Local energies for two bosons and an impurity on two triangles that share a side

The bonds ⟨ij⟩ are 1–2, 1–3, 2–3, 2–4, 3–4. Two bosons hop with amplitude −t and an impurity with −t′. Two bosons on one site have energy U, and each boson on the impurity's site adds V. Enclose the lowest eigenvalue E₀ for
  (a) t = 2; t′ = 1; U = 2; V = 3
  (b) t = 2; t′ = 3; U = 2; V = −1

Bounds are rounded outwards (lower ones down, upper ones up). Percentages come from the rounded numbers as printed.

(a) Let ψ depend on the particles' sites, in the order named. No off-diagonal element is positive, so by Perron–Frobenius some ground state is nonnegative and has every symmetry. Up to the site permutations (1 4) and (2 3), and exchanging the bosons, the amplitudes (with their weights) are ψ₁ on [1,1,1] (2), ψ₂ on [1,1,2] (4), ψ₃ on [1,1,4] (2), ψ₄ on [1,2,1] (8), ψ₅ on [1,2,2] (8), ψ₆ on [1,2,3] (8), ψ₇ on [1,2,4] (8), ψ₈ on [1,4,1] (4), ψ₉ on [1,4,2] (4), ψ₁₀ on [2,2,1] (4), ψ₁₁ on [2,2,2] (2), ψ₁₂ on [2,2,3] (2), ψ₁₃ on [2,3,1] (4), ψ₁₄ on [2,3,2] (4). The weight w counts the configurations that share an amplitude. H is symmetric for the squared norm Σ wψ², and ⟨H⟩ = Σ wψ(Hψ)/Σ wψ². On the amplitudes, H acts as
  (Hψ)₁ = 8ψ₁ − 2ψ₂ − 8ψ₄
  (Hψ)₂ = −ψ₁ + ψ₂ − ψ₃ − 4ψ₅ − 4ψ₆
  (Hψ)₃ = −2ψ₂ + 2ψ₃ − 8ψ₇
  (Hψ)₄ = −2ψ₁ + ψ₄ − ψ₅ − ψ₆ − 2ψ₈ − 2ψ₁₀ − 2ψ₁₃
  (Hψ)₅ = −2ψ₂ − ψ₄ + 3ψ₅ − 3ψ₆ − ψ₇ − 2ψ₉ − 2ψ₁₁ − 2ψ₁₄
  (Hψ)₆ = −2ψ₂ − ψ₄ − 3ψ₅ − ψ₇ − 2ψ₉ − 2ψ₁₂ − 2ψ₁₄
  (Hψ)₇ = −2ψ₃ − ψ₅ − ψ₆ − 2ψ₇ − 2ψ₈ − 2ψ₁₀ − 2ψ₁₃
  (Hψ)₈ = −4ψ₄ − 4ψ₇ + 3ψ₈ − 2ψ₉
  (Hψ)₉ = −4ψ₅ − 4ψ₆ − 2ψ₈ − ψ₉
  (Hψ)₁₀ = −4ψ₄ − 4ψ₇ + 2ψ₁₀ − ψ₁₁ − ψ₁₂ − 4ψ₁₃
  (Hψ)₁₁ = −8ψ₅ − 2ψ₁₀ + 8ψ₁₁ − ψ₁₂ − 4ψ₁₄
  (Hψ)₁₂ = −8ψ₆ − 2ψ₁₀ − ψ₁₁ + 2ψ₁₂ − 4ψ₁₄
  (Hψ)₁₃ = −4ψ₄ − 4ψ₇ − 4ψ₁₀ − 2ψ₁₄
  (Hψ)₁₄ = −4ψ₅ − 4ψ₆ − 2ψ₁₁ − 2ψ₁₂ − 2ψ₁₃ + 2ψ₁₄
The row sums are −2, −9, −8, −9, −10, −13, −12, −7, −11, −12, −7, −13, −14, −12, so E₀ ≥ −14 (Gershgorin).

For any positive ψ, the lowest level is a weighted average of the entry-by-entry ratios Hψ/ψ, as the overlap of ψ with that nonnegative ground state shows. So the least ratio is a lower bound (Barta), while ⟨H⟩ is an upper bound. ψ = (3, 4, 4, 4, 4, 5, 5, 3, 4, 6, 4, 6, 6, 5) gives Hψ = (−16, −39, −40, −41, −46, −59, −57, −35, −46, −58, −38, −64, −70, −58), with ratios of about −5.33, −9.75, −10, −10.25, −11.5, −11.8, −11.4, −11.67, −11.5, −9.67, −9.5, −10.67, −11.67, −11.6. The least gives E₀ ≥ −59/5 = −11.8, and ⟨H⟩ = (−96 − 624 − 320 − 1312 − 1472 − 2360 − 2280 − 420 − 736 − 1392 − 304 − 768 − 1680 − 1160)/(18 + 64 + 32 + 128 + 128 + 200 + 200 + 36 + 64 + 144 + 32 + 72 + 144 + 100) = −7462/681 ≤ −10.9574.

ψ = (6, 11, 11, 10, 13, 16, 15, 9, 13, 15, 12, 18, 17, 16) gives Hψ = (−54, −122, −120, −113, −138, −180, −163, −99, −147, −168, −120, −198, −192, −178), with ratios of about −9, −11.09, −10.91, −11.3, −10.62, −11.25, −10.87, −11, −11.31, −11.2, −10, −11, −11.29, −11.125. The least gives E₀ ≥ −147/13 ≥ −11.3077, and ⟨H⟩ = (−648 − 5368 − 2640 − 9040 − 14352 − 23040 − 19560 − 3564 − 7644 − 10080 − 2880 − 7128 − 13056 − 11392)/(72 + 484 + 242 + 800 + 1352 + 2048 + 1800 + 324 + 676 + 900 + 288 + 648 + 1156 + 1024) ≤ −11.0370.

Hence −11.3077 ≤ E₀ ≤ −11.0370, a gap of 2.5% of the trial energy's depth below the best unsymmetrized configuration (at 0). Numerically (uncertified) E₀ ≈ −11.0441, so the lower bound has 97% of the slack.

(b) Now
  (Hψ)₁ = −6ψ₂ − 8ψ₄
  (Hψ)₂ = −3ψ₁ − ψ₂ − 3ψ₃ − 4ψ₅ − 4ψ₆
  (Hψ)₃ = −6ψ₂ + 2ψ₃ − 8ψ₇
  (Hψ)₄ = −2ψ₁ − 3ψ₄ − 3ψ₅ − 3ψ₆ − 2ψ₈ − 2ψ₁₀ − 2ψ₁₃
  (Hψ)₅ = −2ψ₂ − 3ψ₄ − ψ₅ − 5ψ₆ − 3ψ₇ − 2ψ₉ − 2ψ₁₁ − 2ψ₁₄
  (Hψ)₆ = −2ψ₂ − 3ψ₄ − 5ψ₅ − 3ψ₇ − 2ψ₉ − 2ψ₁₂ − 2ψ₁₄
  (Hψ)₇ = −2ψ₃ − 3ψ₅ − 3ψ₆ − 2ψ₇ − 2ψ₈ − 2ψ₁₀ − 2ψ₁₃
  (Hψ)₈ = −4ψ₄ − 4ψ₇ − ψ₈ − 6ψ₉
  (Hψ)₉ = −4ψ₅ − 4ψ₆ − 6ψ₈ − 3ψ₉
  (Hψ)₁₀ = −4ψ₄ − 4ψ₇ + 2ψ₁₀ − 3ψ₁₁ − 3ψ₁₂ − 4ψ₁₃
  (Hψ)₁₁ = −8ψ₅ − 6ψ₁₀ − 3ψ₁₂ − 4ψ₁₄
  (Hψ)₁₂ = −8ψ₆ − 6ψ₁₀ − 3ψ₁₁ + 2ψ₁₂ − 4ψ₁₄
  (Hψ)₁₃ = −4ψ₄ − 4ψ₇ − 4ψ₁₀ − 6ψ₁₄
  (Hψ)₁₄ = −4ψ₅ − 4ψ₆ − 2ψ₁₁ − 2ψ₁₂ − 6ψ₁₃ − 4ψ₁₄
The row sums are −14, −15, −12, −17, −20, −19, −16, −15, −17, −16, −21, −19, −18, −22, so E₀ ≥ −22.

ψ = (3, 4, 3, 4, 5, 5, 4, 4, 4, 4, 6, 5, 5, 6) gives Hψ = (−56, −62, −50, −74, −94, −87, −70, −60, −76, −77, −103, −96, −84, −116), with ratios of about −18.67, −15.5, −16.67, −18.5, −18.8, −17.4, −17.5, −15, −19, −19.25, −17.17, −19.2, −16.8, −19.33. The least gives E₀ ≥ −58/3 ≥ −19.3334, and ⟨H⟩ = (−336 − 992 − 300 − 2368 − 3760 − 3480 − 2240 − 960 − 1216 − 1232 − 1236 − 960 − 1680 − 2784)/(18 + 64 + 18 + 128 + 200 + 200 + 128 + 64 + 64 + 64 + 72 + 50 + 100 + 144) = −1308/73 ≤ −17.9178.

ψ = (10, 11, 8, 13, 16, 15, 12, 10, 12, 14, 19, 17, 15, 20) gives Hψ = (−170, −189, −146, −230, −290, −275, −211, −182, −220, −240, −343, −307, −276, −366), with ratios of about −17, −17.18, −18.25, −17.69, −18.125, −18.33, −17.58, −18.2, −18.33, −17.14, −18.05, −18.06, −18.4, −18.3. The least gives E₀ ≥ −92/5 = −18.4, and ⟨H⟩ = (−3400 − 8316 − 2336 − 23920 − 37120 − 33000 − 20256 − 7280 − 10560 − 13440 − 13034 − 10438 − 16560 − 29280)/(200 + 484 + 128 + 1352 + 2048 + 1800 + 1152 + 400 + 576 + 784 + 722 + 578 + 900 + 1600) ≤ −17.9927.

Hence −18.4 ≤ E₀ ≤ −17.9927, a gap of 2.4% of the trial energy's depth below the best unsymmetrized configuration (at −1). Numerically E₀ ≈ −18.0037, so the lower bound has 97% of the slack.